A one-dimensional cluster A₃BC with contact forces

The real line holds three bosons A of mass 1, one particle B of mass 2 and one particle C of mass 2. H = Σpᵢ²/2mᵢ + Σgᵢⱼδ(xᵢ − xⱼ) over ten pairs (ħ = 1), where g(AA) = −4, g(AB) = −1, g(AC) = −3 and g(BC) = −4. Is A₃BC stable, and where is the bottom E of its spectrum?

Decimal bounds, including those on the margin of stability, are rounded outwards (lower ones down, upper ones up). Percentages come from the printed bounds.

A pair of reduced mass μ has the cusp exp(−κ|x|), with κ = −μg: κ(AA) = 4 × 1/2 = 2, κ(AB) = 1 × 2/3 = 2/3, κ(AC) = 3 × 2/3 = 2 and κ(BC) = 4 × 1 = 4. So A₂ is bound at −½ × 2 × 4 = −4, AB is bound at −½ × 2/3 × 1 = −1/3, AC is bound at −½ × 2 × 3 = −3 and BC is bound at −½ × 4 × 4 = −8.

Hall–Post: the internal kinetic energy is the sum of the pairs' relative ones with weights (mᵢ + mⱼ)/7, and each weight divides that pair's energy. That gives E ≥ −3 × 4/(2/7) − 3 × (1/3)/(3/7) − 3 × 3/(3/7) − 8/(4/7) = −238/3 ≥ −79.3334.

Barta: E is at least the least Hψ/ψ of any positive ψ. The product ψ of the ten cusps cancels every δ, and decays in each gap at the rate a = Σκ of the pairs spanning it. With vᵢ = −∂ᵢ ln ψ/mᵢ, the ten orderings up to reflection have
ordering | a | v | Hψ/ψ = −Σ½mv² | probability
AAABC | 20/3, 28/3, 8, 10 | −20/3, −8/3, 4/3, −1, 5 | −158/3 | 323/2980
AAACB | 20/3, 28/3, 8, 6 | −20/3, −8/3, 4/3, 1, 3 | −110/3 | 323/1788
AABAC | 20/3, 28/3, 38/3, 10 | −20/3, −8/3, −5/3, 8/3, 5 | −514/9 | 51/745
AABCA | 20/3, 28/3, 38/3, 20/3 | −20/3, −8/3, −5/3, 3, 20/3 | −538/9 | 153/1490
AACAB | 20/3, 28/3, 34/3, 6 | −20/3, −8/3, −1, 16/3, 3 | −50 | 19/149
AACBA | 20/3, 28/3, 34/3, 20/3 | −20/3, −8/3, −1, 7/3, 20/3 | −490/9 | 171/1490
ABAAC | 20/3, 34/3, 38/3, 10 | −20/3, −7/3, −4/3, 8/3, 5 | −514/9 | 42/745
ABACA | 20/3, 34/3, 38/3, 20/3 | −20/3, −7/3, −4/3, 3, 20/3 | −538/9 | 63/745
ACAAB | 20/3, 38/3, 34/3, 6 | −20/3, −3, 4/3, 16/3, 3 | −166/3 | 14/149
BAAAC | 6, 34/3, 38/3, 10 | −3, −16/3, −4/3, 8/3, 5 | −158/3 | 28/447
The least value, in AABCA and ABACA, proves E ≥ −538/9 ≥ −59.7778. The probabilities go as 1/Πa, and averaging gives E ≤ −38574/745 ≤ −51.7771.

The v need not be a gradient. Squaring ∂ᵢ + mᵢvᵢ proves E ≥ −max Σ½mv² whenever the separation speeds of two neighbours, before and after their exchange, add up to at least −2g: 8 for AA, 2 for AB, 6 for AC and 8 for BC. The optimum rounds to this, with v reversed and negated in mirror images.
ordering | v | Σ½mv²
AAABC | −6.98, −2.98, 1.02, −0.35, 4.81 | 52.5792
AAACB | −7.52, −3.52, 0.48, 1.22, 4.06 | 52.5576
AABAC | −6.58, −2.58, −1.3, 2.07, 4.86 | 52.42845
AABCA | −6.42, −2.42, −1.49, 2.88, 6.09 | 52.59495
AACAB | −7.08, −3.08, −0.65, 4.61, 3.41 | 52.48305
AACBA | −6.77, −2.77, −0.91, 2.72, 5.92 | 52.5026
ABAAC | −6.17, −2.27, −1.55, 2.45, 4.91 | 52.49795
ABACA | −5.95, −2.38, −1.31, 2.83, 6.37 | 52.52105
ACAAB | −6.69, −2.74, 0.83, 4.83, 3.26 | 52.52215
BAAAC | −3.23, −5.13, −1.13, 2.87, 4.92 | 52.55465
In AACBA, for instance, AA has 2 × 4 = 8, AC has 1.86 + 4.14 = 6 with ACABA, CB has 3.63 + 4.37 = 8 with AABCA and BA has 3.2 − 1.2 = 2 with AACAB. Hence E ≥ −52.59495.

For an upper bound, let the rate in a gap depend freely on the two groups that it separates: a = 6.6 for A–A₂BC, 6.8 for B–A₃C, 9.9 for C–A₃B, 9.7 for A₂–ABC, 11.4 for AB–A₂C, 12.4 for AC–A₂B and 9.1 for BC–A₃.
ordering | probability, rounded to sum to 1 | v | Σ½mv² | contacts Σga
AAABC | 0.1028 | −6.6, −3.1, 0.6, −0.4, 4.95 | 51.43 | −26.4 − 38.8 − 9.1 − 39.6 = −113.9
AAACB | 0.1497 | −6.6, −3.1, 0.6, 1.15, 3.4 | 39.65 | −26.4 − 38.8 − 27.3 − 27.2 = −119.7
AABAC | 0.0754 | −6.6, −3.1, −1.35, 2.5, 4.95 | 56.04 | −26.4 − 9.7 − 12.4 − 29.7 = −78.2
AABCA | 0.1132 | −6.6, −3.1, −1.35, 2.9, 6.6 | 58.60 | −26.4 − 9.7 − 49.6 − 19.8 = −105.5
AACAB | 0.1195 | −6.6, −3.1, −0.85, 4.6, 3.4 | 49.45 | −26.4 − 29.1 − 34.2 − 6.8 = −96.5
AACBA | 0.1231 | −6.6, −3.1, −0.85, 2.4, 6.6 | 54.85 | −26.4 − 29.1 − 45.6 − 6.6 = −107.7
ABAAC | 0.0642 | −6.6, −2.4, −1, 2.5, 4.95 | 55.67 | −6.6 − 11.4 − 49.6 − 29.7 = −97.3
ABACA | 0.0963 | −6.6, −2.4, −1, 2.9, 6.6 | 58.23 | −6.6 − 11.4 − 37.2 − 19.8 = −75
ACAAB | 0.0935 | −6.6, −2.9, 1, 4.6, 3.4 | 52.83 | −19.8 − 37.2 − 45.6 − 6.8 = −109.4
BAAAC | 0.0623 | −3.4, −4.6, −1, 2.5, 4.95 | 50.27 | −6.8 − 45.6 − 49.6 − 29.7 = −131.7
The unrounded entries give E ≤ −52.1643, and sums of 3, 8 and 24 such functions, with identical particles told apart and then symmetrized, give −52.2296, −52.3071 and −52.3438 (3.9 s).

Against E ≤ −52.3438, relative gaps are 52% for Hall–Post, 14% for Barta and 0.35% for the unrounded v, whose bound is −52.5276 (30 ms). Uncertified, the optimum's multipliers (and the trial state) give probability 0.122 (0.137) to AAACB, 0.130 (0.128) to AACBA and 0.125 (0.120) to AABCA, the trial state's three likeliest orderings, while ⟨δ⟩ is 3.49 (3.47) for AA, 3.03 (3.06) for AB, 3.82 (3.80) for AC and 4.94 (4.91) for BC.

The same bound on the fragments gives thresholds of at least −35.2175 for B + A₃C, at least −26.6409 for A + A₂BC, −24 for BC + A₃, at least −19.2309 for C + A₃B, at least −17.0794 for A₂ + ABC, at least −13.7430 for AB + A₂C and at least −8.4036 for AC + A₂B. So A₃BC is stable, by at least 17.1263, or about 33% of |E|.